Temple's bound by hand for the lowest S level of charges −2, −1, +4 with masses 3, 1, 27

Particles 1, 2 and 3 have charges −2, −1, +4 and masses 3, 1, 27, and move in continuous space. With ħ = 1,
H = p₁²/6 + p₂²/2 + p₃²/54 − 8/r₁ − 4/r₂ + 2/r₁₂,
where r₁ and r₂ are measured from particle 3 and p₃ = −p₁ − p₂.
The S sector has L = 0 and even parity. Its continuum starts at E∞ = −86.4, the 1s energy of the pair (1, 3), whose reduced mass is 2.7. Enclose its lowest level E₁ with a single exponential, relative to the binding energy B = E∞ − E₁.

Bounds are rounded outwards (lower ones down, upper ones up). Gaps and the final percentages come from the printed numbers.

Removing the recoil. Particle 3's kinetic energy and a share of particle 1's attraction form a hydrogenic problem, so p₃²/54 − 0.8/r₁ ≥ −27 × 0.8²/2. That leaves an atom with a fixed centre:
H ≥ H′ = p₁²/6 + p₂²/2 − 7.2/r₁ − 4/r₂ + 2/r₁₂ − 8.64

The next level. Removing the positive term 2/r₁₂ lowers the first levels to −94.4 (1s1s), −88.4 (1s2s), −87.2888… (1s3s) and −86.9 (1s4s). On 1s1s, 1s2s and 1s3s, r₁₂ has the matrix D ≈ [0.3833, −0.1380, −0.06002; −0.1380, 1.502, −0.4622; −0.06002, −0.4622, 3.376], and by Cauchy–Schwarz 1/r₁₂ is at least the operator that is D⁻¹ on them and 0 elsewhere (Bazley's projection). Adding 2D⁻¹ to their energies gives [−88.9559, 0.5533, 0.1725; 0.5533, −86.9536, 0.2079; 0.1725, 0.2079, −86.6649], with eigenvalues −89.104, −86.991 and −86.480. 1s4s and the higher states stay put, so, rounding down, E₂ ≥ −87. With no level in between, (H − E₁)(H + 87) ≥ 0, which is Temple's E₁ ≥ ⟨H⟩ − σ²/(−87 − ⟨H⟩) for a state with ⟨H⟩ < −87 and variance σ².

An uncorrelated function. Take φ = exp(−21.6r₁ − 0.6r₂), with θᵢ the angle at particle i:
Hφ/φ = −6494/75 − 152/(45r₂) + 2/r₁₂ − 0.48 cos θ₃.
Here ⟨1/r₂⟩ = 0.6, ⟨1/r₁₂⟩ = 30348/50653 and ⟨cos θ₃⟩ = 0, so ⟨H⟩ ≈ −86.5867 − 2.0267 + 1.1983 = −87.4151, which rounds up to −87.415. Also ⟨1/r₁₂²⟩ ≈ 0.7137, ⟨1/r₂²⟩ = 0.72, ⟨1/(r₂r₁₂)⟩ = 23652/34225, ⟨cos² θ₃⟩ = 1/3 and ⟨cos θ₃/r₁₂⟩ = 3888/253265. The covariances of 1/r₂, 1/r₁₂ and cos θ₃ are
[0.360, 0.332, 0; 0.332, 0.355, 0.0154; 0, 0.0154, 0.333].
Weighted by the coefficients in Hφ/φ, the diagonal gives 4.11 + 1.42 + 0.08 and the cross terms −4.52, so σ² ≈ 1.09. Subtracting 1.09/0.415 gives −90.05 ≤ E₁ ≤ −87.415.

A correlated function. Take φ = exp(−21.6r₁ − 0.6r₂ − 0.05r₁₂):
Hφ/φ ≈ −86.5883 − 152/(45r₂) + 31/(15r₁₂) − 0.36 cos θ₁ − 0.03 cos θ₂ − 0.48 cos θ₃.
Here ⟨1/r₂⟩ ≈ 0.6499, ⟨1/r₁₂⟩ ≈ 0.6490, ⟨cos θ₁⟩ ≈ 0.02773, ⟨cos θ₂⟩ ≈ 0.9983 and ⟨cos θ₃⟩ ≈ 0.002311, so ⟨H⟩ ≈ −86.5883 − 2.1952 + 1.3413 − 0.0100 − 0.0299 − 0.0011 = −87.4832, which rounds up to −87.483. The covariances of 1/r₂, 1/r₁₂, cos θ₁, cos θ₂ and cos θ₃ are
[0.4220, 0.3865, 0.01790, −0.004380, −1.014e-5; 0.3865, 0.4160, −1.201e-4, −0.004323, 0.01790; 0.01790, −1.201e-4, 0.3332, −2.001e-4, −0.3324; −0.004380, −0.004323, −2.001e-4, 1.724e-4, −2.028e-4; −1.014e-5, 0.01790, −0.3324, −2.028e-4, 0.3333].
Weighted by the coefficients in Hφ/φ, the diagonal gives 4.81 + 1.78 + 0.04 + 0.0000002 + 0.08 and the cross terms −5.50, so σ² ≈ 1.21. Subtracting 1.21/0.483 gives −89.99 ≤ E₁ ≤ −87.483.

For scale, a separate calculation with 111 Hylleraas terms gives −88.3954 ≤ E₁ ≤ −88.3942, whose upper end gives B ≈ 1.99. These are several choices of exp(−αr₁ − βr₂ + γr₁₂), some tuned on a coarse grid:
choice | α, β, γ | E₁ ≤ | σ² | E₁ ≥ | gap/B
hydrogenic | 21.6, 27/7, 0 | −86.72 | 45.6 | none, as ⟨H⟩ > −87 | –
tuned for ⟨H⟩ at γ = 0 | 21.6, 2, 0 | −88.38 | 5.75 | −92.55 | 2.1
tuned for Temple at γ = 0 | 21.6, 0.6, 0 | −87.415 | 1.09 | −90.05 | 1.3
tuned for ⟨H⟩ | 21.6, 2, 0 | −88.38 | 5.75 | −92.55 | 2.1
tuned for Temple | 21.6, 0.6, −0.05 | −87.483 | 1.21 | −89.99 | 1.3
exact cusps | 21.6, 27/7, 1.5 | −87.833 | 61.8 | −162.1 | 37

One more term, ψ = (1 + t f) exp(−21.6r₁ − 0.6r₂ − 0.05r₁₂), with t chosen for the lower bound:
f | t | E₁ ≤ | σ² | E₁ ≥ | gap/B
r₂ | 0.084 | −87.387 | 0.994 | −89.96 | 1.3
The table leaves out f = r₁₂, r₁₂², r₁r₂ cos θ₃, (r₁ − r₂)², r₁r₂, r₁, r₂² and (r₁₂ − r₂), each of which removes under 3% of the lower bound's error. For f = r₂, in Lehmann's form, E₁ ≥ −87 + ‖(H + 87)ψ‖²/⟨ψ|H + 87|ψ⟩ ≈ −87 − (1.441 + 2.317t + 1.458t²)/(0.4834 + 0.8948t − 0.1630t²), which at t = 0.084 is at least −89.96.

Measured from −88.3942, that function's upper bound is 51% of B higher and its lower bound 79% lower, against 300% without repulsion. Bazley's small matrix itself gives E₁ ≥ −89.11, which is 36% lower, and so beats every Temple bound from these one- and two-term functions.